Be³⁺, 0.75 bohr off the centre of a cavity of radius 1: a lower bound from the local energy, built term by term

An electron moves at distance a from a nucleus A of charge 4, fixed on the z axis at z = −0.375. Its distance from the point B on that axis at z = 0.375 is b, and a hard wall confines it to b ≤ 1. E is the ground-state energy. In atomic units
  H = −∇²/2 + V, with V = −4/a.
A large variational calculation gives E ≈ −3.4322 (computed). The task is to prove a lower bound without a basis set.

The configurations are |a − b| ≤ 0.75 ≤ a + b with b ≤ 1. Let c = (a² + b² − 0.5625)/(2ab), the cosine of the angle between the directions to A and B. The lowest state is unique and has no nodes, so it is a function of a and b. With Δ = ∇²,
  |∇a|² = 1, |∇b|² = 1, ∇a·∇b = c, Δa = 2/a, Δb = 2/b.

The local energy of φ = exp(−S) is
  W = Hφ/φ = V + ΔS/2 − |∇S|²/2.
For any state ψ of this form, integration by parts gives ⟨ψ|H − W|ψ⟩ = ∫|∇ψ − ψ∇φ/φ|²/2 ≥ 0, so E ≥ inf W (Barta's inequality). Here S must be finite inside the region. It may have cusps, but no kink across a surface, which would add a delta function to W. W is concave in the coefficients of S, so optimizing them is a convex problem with one constraint for each configuration, and only a few constraints are active. Adding a multiple of f to S changes W at the rate Δf/2 − ∇S·∇f. It can raise the best bound by at most its coefficient times the sum of these rates, weighted by the active constraints' Lagrange multipliers. Limits are for ε → 0⁺. Where W diverges, the constraint is that its leading coefficient is not negative, and the rates are those of that coefficient. The rates use the printed coefficients. Multipliers and optimized values are only computed. The multipliers add up to 1, apart from those where W diverges, and negligible ones are left out. “Proved” means that W ≥ the bound, with its denominators cleared, was verified rigorously for all configurations by Bernstein subdivision. Proved bounds are rounded down, and the gaps and their percentages come from the bounds and E as printed.

Start with S = αa + β ln(1 − b²), for which
  W = (α − 4)/a − α²/2 − 3β/(1 − b²) + 2αβbc/(1 − b²) − 2(β² + β)b²/(1 − b²)².
With β = 0 and α = 4, E ≥ −8 is proved, which leaves a gap of 4.6 to the computed E.
W is then constant, so every configuration is active.

Each new term comes from a scan of simple ones, with constants sized from the variational wave function. Every candidate in turn is added, with all the coefficients roughly optimized, and one is picked by how much of the gap it closes, with a penalty for a long Δf. The other candidates shown are sampled afterwards, favouring those that gain, but leaving out any that beat it or nearly tie. Pairs of the candidates shown are tried too, though some may be skipped. A pair is kept only if it looks clearly better than those tried that include the term picked and have no tiny coefficient. The search also tries dropping a term that it added earlier, or changing any constant in it. These tries are reported only when they are adopted.

Round 1. About 35 candidates are tried for a term γf, including these:
  f = a(a² − b²), Δf = 6a − 2b²/a − 4bc.
  f = ln(4 + a² − b²), Δf = −9/(4(4 + a² − b²)²).
  f = ab⁴, Δf = 20ab² + 2b⁴/a + 8b³c.
  f = a²/(1 + a), Δf = 6/(1 + a) − 6a/(1 + a)² + 2a²/(1 + a)³.
  f = a²/(0.5 + a), Δf = 6/(0.5 + a) − 6a/(0.5 + a)² + 2a²/(0.5 + a)³.
With all the coefficients optimized again:
  f | best γ | bound
  a(a² − b²) | −1.1 | −6.4
  ln(4 + a² − b²) | no gain (meaning under about 1% of what is left to gain)
  ab⁴ | no gain
  a²/(1 + a) | −1.3 | −7.1
  a²/(0.5 + a) | −1.3 | −7.3
Keep a(a² − b²), so that S = αa + β ln(1 − b²) + γa(a² − b²).
With γ = −1, β = −0.26 and α = 3.5, E ≥ −6.5 is proved, which leaves a gap of 3.1.
At the optimum, the active constraints are:
  (1) a = 0.41, b = 0.78 (on the side of A): multiplier 0.64
  (2) a = 0.11, b = 0.86 (on the axis, on the side of A): multiplier 0.36
Constraint (2) lies on a = b − 0.75, where
  W = γ(4b − 3)/2 − 2γb − 3β/(1 − b²) − 2βb²/(1 − b²)² + 4(α − 4)/(4b − 3) − 3γ(8b − 3)/(4(4b − 3)) − (α − 3γ(8b − 3)/16 + γ(4b − 3)²/8 − γb(4b − 3)/2 − 2βb/(1 − b²))²/2.

Round 2. About 35 candidates are tried for a term δf, including these:
  f = b, Δf = 2/b. It makes εW → δ at a = 0.75 + ε, b = ε, so δ ≥ 0.
  f = a³b², Δf = 6a³ + 12ab² + 12a²bc.
  f = a/(1.2 − b²), Δf = 2/(a(1.2 − b²)) + 6a/(1.2 − b²)² + 4bc/(1.2 − b²)² + 8ab²/(1.2 − b²)³.
  f = ln(4 + a² − b²).
With all the coefficients optimized again:
  f | rates at (1), (2) | weighted sum | best δ | bound
  b | −1.6, −4.9 | −2.8 | no gain
  a³b² | 0.38, 0.38 | 0.38 | 0.51 | −6.18
  a/(1.2 − b²) | 1.6, 14 | 6.1 | 0.28 | −4.99
  ln(4 + a² − b²) | 0.21, 2.7 | 1.1 | 1.8 | −5.43
Keep a/(1.2 − b²), so that S = αa + β ln(1 − b²) + γa(a² − b²) + δa/(1.2 − b²).
With δ = 0.28, γ = −0.8, β = −0.335 and α = 3.17, E ≥ −5.02 is proved, which leaves a gap of 1.6.
At the optimum, the active constraints are:
  (1) a = 0.435, b = 0.734 (on the side of A): multiplier 0.552
  (2) a = 0.215, b = 0.535 (between A and B): multiplier 0.24
  (3) a = 0.1, b = 0.85 (on the axis, on the side of A): multiplier 0.2
  (4) a = 1.4, b = 0.96 (on the side of B): multiplier 0.008

Round 3. About 30 candidates are tried for a term ηf, including these:
  f = ln(0.5 + a²), Δf = 6/(0.5 + a²) − 4a²/(0.5 + a²)².
  f = a²b², Δf = 6a² + 6b² + 8abc.
  f = a³b².
  f = b²/(1 + a), Δf = 6/(1 + a) − 2b²/(a(1 + a)²) − 4bc/(1 + a)² + 2b²/(1 + a)³.
  f = ln(0.1 + a²), Δf = 6/(0.1 + a²) − 4a²/(0.1 + a²)².
With all the coefficients optimized again:
  f | rates at (1), (2), (3), (4) | weighted sum | best η | bound
  ln(0.5 + a²) | −1.6, 3.0, 3.2, −19 | 0.32 | no gain
  a²b² | −0.21, 0.33, 1.5, −110 | −0.62 | −0.53 | −4.89
  a³b² | 0.27, 0.17, 0.33, −180 | −1.2 | −0.55 | −4.63
  b²/(1 + a) | −0.42, 5.5, −10, −12 | −1.0 | −0.12 | −4.92
  ln(0.1 + a²) | −6.4, 7.9, 13, −23 | 0.78 | no gain
Keep a³b², so that S = αa + β ln(1 − b²) + γa(a² − b²) + δa/(1.2 − b²) + ηa³b².
With η = −0.55, δ = 0.42, γ = −0.6, β = −0.366 and α = 3.05, E ≥ −4.68 is proved, which leaves a gap of 1.2.

So far, S = 3.05a − 0.366 ln(1 − b²) − 0.6a(a² − b²) + 0.42a/(1.2 − b²) − 0.55a³b²
gives E ≥ −4.68. The gap is 27% of the first one. Optimized, all the terms give −4.63, and leaving out one that was added earlier would give:
  without a(a² − b²): −7.3
  without a/(1.2 − b²): −6.2

The search went further. Those steps are left out, as each gained little or was not proved, but they did lead to a better bound. The best one proved is E ≥ −4.52, which leaves a gap of 1.1, and comes from
  S = 3.17a − 0.356 ln(1 − b²) − 0.45a(a² − b²) + 0.347a/(1.2 − b²) − 0.5a³b² + 0.3ab⁴.